A moment bootstrap for the Hubbard model on the diamond chain at n = 1/2

Spin-½ electrons move on an infinite one-dimensional lattice with sites A, B and C in each cell. Each cell's bonds, with the far end's cell offset in brackets, are A–B, A–C, B–A(1), C–A(1). Coordination numbers are 4 for A, and 2 for B and C.

  H = −Σ_bonds t T_ij + Σ_sites U d_i,

with T_ij = Σ_σ (c†_iσ c_jσ + h.c.), n_i = n_i↑ + n_i↓ and d_i = n_i↑ n_i↓. Here t = 1 and U = 1. There are n = 1/2 electrons per site, or 3/2 per cell, and e is the ground-state energy per site. Which families of operators raise the lower bound on e most?

Bounds on e are rounded outwards (lower ones down, upper ones up). Gaps and percentages come from the rounded bounds.

For any operators O_a, the matrix ⟨O_a† O_b⟩ is positive semidefinite. The expectation values (moments) of a ground state averaged over the symmetries of H obey this. So the least energy of all symmetric moments that do, and that have the given density, is a lower bound, which a sum of squares certifies. Sites are named by position, so B1 is site B of cell 1. The equations of motion
  [c↑(A1), H] = −[c↑(B0) + c↑(C0) + c↑(B1) + c↑(C1)] + n↓(A1) c↑(A1),
  [c↑(B0), H] = −[c↑(A0) + c↑(A1)] + n↓(B0) c↑(B0)
suggest which O to try.

Positive density matrices on single bonds, kept throughout, give e ≥ −1.38980. At that optimum the amplitudes g = ⟨c†_i↑ c_j↑⟩ around site A have Σg² = 4 × 0.2646² ≈ 0.280, above Pauli's limit ⟨n↑⟩(1 − ⟨n↑⟩) = 0.354 × 0.646 ≈ 0.229. Operators are taken from windows: those of radius 0 to 3, counted in bonds, around the site B0 hold 1, 3, 8 and 10 sites. Taking as O every c_i and c†_i in the largest window gives −1.13741. That optimum has Σg² = 4 × 0.2134² ≈ 0.182. The site is empty, spin up, spin down or doubly occupied with probabilities 0.2635, 0.3677, 0.3677 and 0.0011, for which Cauchy–Schwarz allows 0.3677(√0.2635 + √0.0011)² ≈ 0.110, so no state has these moments. Adding b_iσ = (2n_i,−σ − 1)c_iσ gives −1.07846. With windows of radius 0, 1, 2 and 3 this bound is −1.38980, −1.37845, −1.11603 and −1.07846.

Upper bounds come from trial states. Uncorrelated sites, filled at random so as to minimize just the on-site terms, have energy 0. A Hartree–Fock state with no appreciable local spins and about equal densities on equivalent sites gives e ≤ −1.03966. Matrix-product states of bond dimension 16, 40 and 100 give e ≤ −1.03844, −1.04459 and −1.04588. A gap is the distance from a lower bound to −1.04588, relative to the energy 1.04588 gained over the uncorrelated sites.

Each round now tries every remaining family and keeps the best. One-site operators fill the window of radius 3, and the others that of radius 2, which has 8 bonds. Here a pair i, j is a bond; a triple i, j, k is any three connected sites; l is two bonds from i; ñ_i = n_i − 1; S is the spin. Adjoints and all spin components are included. The 4-site ρ is the density matrix of the sites A0 B0 C0 A1. A ground state also has ⟨[H, O]⟩ = 0, which is tried for number-conserving O of low degree whose equation needs no new moments. Trials above a size limit were skipped. Each entry is the rise of the rounded lower bound, in percent of the distance 0.03258 from −1.07846 to the upper bound, and 0 stands for anything under 0.05.
family | new moments at first | round 1 | round 2 | round 3 | round 4 | round 5
{n_i, n_i², S_i, c†_i c_j} | 106 | 0 | 0 | 0.6 | 0 | not tried
{c_i c_i, c_i c_j} | 39 | 0 | 0 | 0.3 | 0 | 0
ñ_i c_j | 77 | 3.4 | 0.5 | 1.4 | kept | kept
S_i c_j | 92 | 4.4 | kept | kept | kept | kept
c†_i c_j c_j | 77 | 0.2 | 0.4 | 0.9 | 0.4 | kept
S_i S_j | 22 | 0 | 0 | 0 | 0 | 0
c†_i c_j c_k | 719 | 2.9 | 2.6 | kept | kept | kept
ñ_i ñ_j c_k | 460 | 0 | 0 | not tried | not tried | not tried
c†_i c_l | 69 | 0 | 0 | 0 | 0 | not tried
c_i c_l | 44 | 0 | 0 | 0.7 | 0 | 0
S_i c_l | 152 | 0.8 | 2.3 | not tried | not tried | not tried
S_i S_l | 43 | 0 | 0 | 0 | 0 | 0
4-site ρ | 288 | 0.6 | 0.6 | 0.8 | 0.1 | 0.1
⟨[H, O]⟩ = 0 | 0 | 0 | 0 | 0.2 | 0.2 | 0.2
Once S_i c_j is in, the gain from S_i c_l grows from 0.8% to 2.3%. Once c†_i c_j c_k is in, the gain from ñ_i c_j grows from 0.5% to 1.4%. Most of what ñ_i c_j offered in round 1 is also supplied by S_i c_j.

In the ladder each row adds to those above it. The last columns are some uncertified means at one optimum. Sums and limits use their unrounded values.
added | moments | largest matrix | seconds for this solve alone | lower bound | gap | d_i on A | d_i on B and C | T_ij | S_i·S_j | Σg² | its Cauchy–Schwarz limit
bonds only | 14 | 4 | <0.1 | −1.38980 | 33% | 0.041 | 0.011 | 1.058 | −0.039 | 0.280 | 0.190
c_i | 24 | 10 | <0.1 | −1.13741 | 8.8% | 0.001 | 0.0002 | 0.853 | −0.088 | 0.182 | 0.110
b_i | 46 | 20 | <0.1 | −1.07846 | 3.1% | 0.099 | 0.025 | 0.846 | −0.093 | 0.179 | 0.226
S_i c_j | 138 | 36 | <0.1 | −1.07703 | 3.0% | 0.106 | 0.026 | 0.847 | −0.075 | 0.179 | 0.228
c†_i c_j c_k | 1017 | 120 | 5 | −1.07617 | 2.9% | 0.109 | 0.027 | 0.848 | −0.074 | 0.180 | 0.228
ñ_i c_j | 1177 | 136 | 8 | −1.07571 | 2.9% | 0.110 | 0.027 | 0.848 | −0.073 | 0.180 | 0.229
c†_i c_j c_j | 1363 | 152 | 14 | −1.07557 | 2.8% | 0.111 | 0.027 | 0.848 | −0.073 | 0.180 | 0.229
⟨[H, O]⟩ = 0 | 1363 | 152 | 12 | −1.07551 | 2.8% | 0.112 | 0.028 | 0.848 | −0.073 | 0.180 | 0.229

From the bound −1.07551 after round 5, leaving out c_i costs 0.03785; b_i costs 0.00107; c†_i c_j c_k costs 0.00065; ñ_i c_j costs 0.00026; S_i c_j costs 0.00021; c†_i c_j c_j costs 0.00015; ⟨[H, O]⟩ = 0 costs 0.00006.

The gap 0.02963 of the best bound splits among the terms of H by the difference of their uncertified means:
term | coefficient per site | mean in the bound | in the best trial state | part of the gap
d_i on A | 1/3 | 0.1119 | 0.1116 | −0.0001
d_i on B and C | 2/3 | 0.0277 | 0.0278 | 0.00007
T_ij | −4/3 | 0.8484 | 0.8262 | 0.030

Result: −1.07551 ≤ e ≤ −1.04588, a gap of 2.8%.